A particle on a graph of five sites and five bonds with two leads

A particle hops with amplitude −1 along the bonds 1–2, 1–3, 2–4, 3–4, 4–5, and along semi-infinite chains: two at site 4. The graph's sites have energies ε, and the chains' sites 0. Is the bottom of the spectrum, E₀, a bound state below the band edge −2?
  (a) ε = (0, 0, 0, 0, 0)
  (b) ε = (0, 0, 0, 0, 2)
  (c) ε = (1, 0, 0, 0, 0)
  (d) ε = (1, 2, 0, 3, 2)

Bounds are rounded outwards (lower ones down, upper ones up). Percentages come from the rounded numbers as printed.

(a) No hopping is positive, so for any positive ψ, H minus the ratios Hψ/ψ is a sum of squares. The least ratio is therefore a lower bound, even if ψ is not normalizable. Let ψ change by a factor x with each step out along a chain, where the ratio is then −x − 1/x. With x = 1/2 and ψ = (13, 16, 16, 28, 11), Hψ on the graph is
  −16 − 16 = −32, −13 − 28 = −41, −13 − 28 = −41, −16 − 16 − 11 − 28 = −71, −28
The least ratio is −41/16 there and −5/2 outside, so E₀ ≥ −41/16 = −2.5625.

For an upper bound, take x = 1/2 and ψ = (3, 4, 4, 7, 3). A chain at site i has the amplitudes ψᵢx, ψᵢx², …, which add ψᵢ²x²/(1 − x²) to the squared norm and −2ψᵢ²x/(1 − x²) to the energy. Over the chains Σψᵢ² = 98, so ⟨H⟩ = [−2(12 + 12 + 28 + 28 + 21) − 98·(4/3)]/[99 + 98·(1/3)] = −998/395 ≤ −2.5265. As that is below −2, the particle binds.

Hence −2.5625 ≤ E₀ ≤ −2.5265, a gap of 6.8% of the trial state's binding energy (2.5265 − 2 = 0.5265). Numerically (uncertified) E₀ ≈ −2.5283, so the lower bound has 95% of the slack.

(b) With x = 1/2 and ψ = (13, 16, 16, 26, 6), Hψ is
  −16 − 16 = −32, −13 − 26 = −39, −13 − 26 = −39, −16 − 16 − 6 − 26 = −64, 12 − 26 = −14
The least ratio is −32/13 there and −5/2 outside, so E₀ ≥ −5/2 = −2.5.

For an upper bound, take x = 1/2 and ψ = (4, 5, 5, 8, 2). Over the chains Σψᵢ² = 128, so ⟨H⟩ = [−2(20 + 20 + 40 + 40 + 16) + 8 − 128·(4/3)]/[134 + 128·(1/3)] = −652/265 ≤ −2.4603. As that is below −2, the particle binds.

Hence −2.5 ≤ E₀ ≤ −2.4603, a gap of 8.6% of the trial state's binding energy (2.4603 − 2 = 0.4603). Numerically E₀ ≈ −2.4623, so the lower bound has 95% of the slack.

(c) With x = 1/2 and ψ = (5, 8, 8, 15, 6), Hψ is
  5 − 8 − 8 = −11, −5 − 15 = −20, −5 − 15 = −20, −8 − 8 − 6 − 15 = −37, −15
The least ratio is −5/2 there and −5/2 outside, so E₀ ≥ −5/2 = −2.5.

For an upper bound, take x = 1/2 and ψ = (3, 5, 5, 9, 4). Over the chains Σψᵢ² = 162, so ⟨H⟩ = [−2(15 + 15 + 45 + 45 + 36) + 9 − 162·(4/3)]/[156 + 162·(1/3)] = −173/70 ≤ −2.4714. As that is below −2, the particle binds.

Hence −2.5 ≤ E₀ ≤ −2.4714, a gap of 6.1% of the trial state's binding energy (2.4714 − 2 = 0.4714). Numerically E₀ ≈ −2.4746, so the lower bound has 89% of the slack.

(d) With x = 1 and ψ = (2, 2, 3, 3, 1), Hψ is
  2 − 2 − 3 = −3, 4 − 2 − 3 = −1, −2 − 3 = −5, 9 − 2 − 3 − 1 − 6 = −3, 2 − 3 = −1
The least ratio is −5/3 there and −2 outside, so E₀ ≥ −2. So nothing binds below the band. Long waves on a chain approach −2, so E₀ = −2.